Bounds on the inversion barrier of phosphine

PH₃ has three equal bonds from P, spaced evenly about the z axis at the polar angle ∠HPz, one of them in the yz plane. The geometries, and the symmetries whose lowest states are wanted, are (each labelled in its own group):
∠HPz | P–H | state | configuration
57° | 1.43 Å | ¹A′ in Cs | 4a₁² 2e⁴ 5a₁²
80° | 1.40 Å | ¹A′ in Cs | 4a₁² 2e⁴ 5a₁²
90° | 1.39 Å | ¹A₁ in C₂v | 4a₁² 5a₁² 2b₁² 2b₂²

At each geometry Ĥ is the Coulomb Hamiltonian of 8 electrons (10 more are frozen) in 7 orbitals: the highest occupied orbitals of restricted Hartree–Fock in cc-pVTZ, and the virtual combinations that complete the STO-3G space by largest overlap. Its rounded integrals define a finite-basis problem, not the continuum one. Bound the energy differences, in mEh, from k Lanczos steps on each Hartree–Fock (HF) determinant. Bounds are rounded outwards. Widths are taken from the printed bounds; other table entries, intermediate steps and diagnostics use unrounded values.

As exceptions, Ritz differences, bounds on differences and percentages based on them come from bounds that are already rounded. The percentage after “at least” is rounded down.

Count each spectrum from its own HF energy (−342.487 Eh at 57°), so that the first Lanczos element is a₁ = 0. Later diagonal elements are a_k, and off-diagonal ones b_k. β is the second level rounded down, proved by an untimed Cholesky factorization of the whole matrix with its lowest state lifted. Percentages are the largest uncertified weights of excitations.
∠HPz | HF energy | states | second level | β | largest part of b₁² | b₁ | a₂ | b₂
57° | 0 | 260 | 88% 5a₁ → 3e | 441 | 30% 2e² → 3e² | 251.19 | 1403.67 | 446.71
80° | 42.59883 | 260 | 92% 5a₁ → 6a₁ | 316 | 28% 2e² → 3e² | 248.17 | 1438.40 | 435.08
90° | 56.98372 | 152 | 87% 5a₁ → 6a₁ | 565 | 14% 4a₁ 5a₁ → 6a₁ 7a₁ | 246.71 | 1459.90 | 436.95

The lowest Ritz value U is an upper bound, and Temple's U − σ²/(β − U) a lower one. Lehmann's, the best from the same moments, is the lowest level after adding the diagonal element that makes β an eigenvalue. Take k = 2. At 57°, U = 1403.67/2 − √(1403.67²/4 + 251.19²) ≈ −43.60, with the residual σ = 446.71×43.60/√(251.19² + 43.60²) = 76.39, so Temple gives −43.60 − 76.39²/484.60 ≈ −55.7. Lehmann's extra element is 441 + 446.71²/(1403.67 − 441 + 251.19²/441) = 621.5, which gives −54.3. At 90°, U = 1459.90/2 − √(1459.90²/4 + 246.71²) ≈ −40.56, with the residual σ = 436.95×40.56/√(246.71² + 40.56²) = 70.88, so Temple gives −40.56 − 70.88²/605.56 ≈ −48.9. Lehmann's extra element is 565 + 436.95²/(1459.90 − 565 + 246.71²/565) = 755.4, which gives −48.0.

To enclose the difference between 90° and 57° (uncertified, 60.53), start from that of the HF energies, add a bound on the first one's correlation energy, and subtract the opposite bound on the second's. The correlation energies shown use Lehmann's bound:
k | ms | correlation, 57° | correlation, 90° | Ritz difference (no bound) | Temple | Lehmann | width/difference
1 | 0.5 | [−143.1, 0] | [−107.8, 0] | 57.0 | [−50.9, 200.1] | [−50.9, 200.1] | 4.1
2 | 0.8 | [−54.3, −43.5] | [−48.0, −40.5] | 60.0 | [51.5, 72.2] | [52.4, 70.8] | 0.30
3 | 1 | [−47.6, −46.3] | [−43.69, −42.85] | 60.43 | [59.43, 61.94] | [59.59, 61.74] | 0.036
4 | 1 | [−46.87, −46.66] | [−43.27, −43.12] | 60.52 | [60.32, 60.80] | [60.37, 60.74] | 0.0061
6 | 2 | [−46.745, −46.732] | [−43.198, −43.191] | 60.52 | [60.512, 60.546] | [60.517, 60.538] | 0.00035

Against the uncertified −46.740 and −43.195, the printed upper bounds at k = 4 are off by 0.08 and 0.075, which cancel to 0.005 in their difference. In the enclosure they add, along with Lehmann's 0.13 and 0.075, to 0.36 before its own rounding. The first row to prove that 90° lies above 57° is k = 2. Correlation within this space raises the difference by at least 6.2%.

∠HPz | largest weights (uncertified) | correlation, k = 6 | above 57° | kJ/mol | CCSD(T), kJ/mol
57° | 96% RHF and 1.3% 2e² → 3e² | [−46.745, −46.732] | 0 | 0 | 0
80° | 97% RHF | [−44.369, −44.345] | [44.961, 44.999] | [118.04, 118.15] | 111.2
90° | 97% RHF | [−43.198, −43.191] | [60.517, 60.538] | [158.88, 158.95] | 143.2

No other symmetry of the same spin in this space falls below these bounds. So in this model any path from 57° through the 90° geometry climbs at least 158.88 kJ/mol; other paths are not bounded. The last column, uncertified, correlates the valence electrons in all of cc-pVTZ. It puts 90° 9.9% below the middle of its interval, an effect of the small space that the bounds do not cover.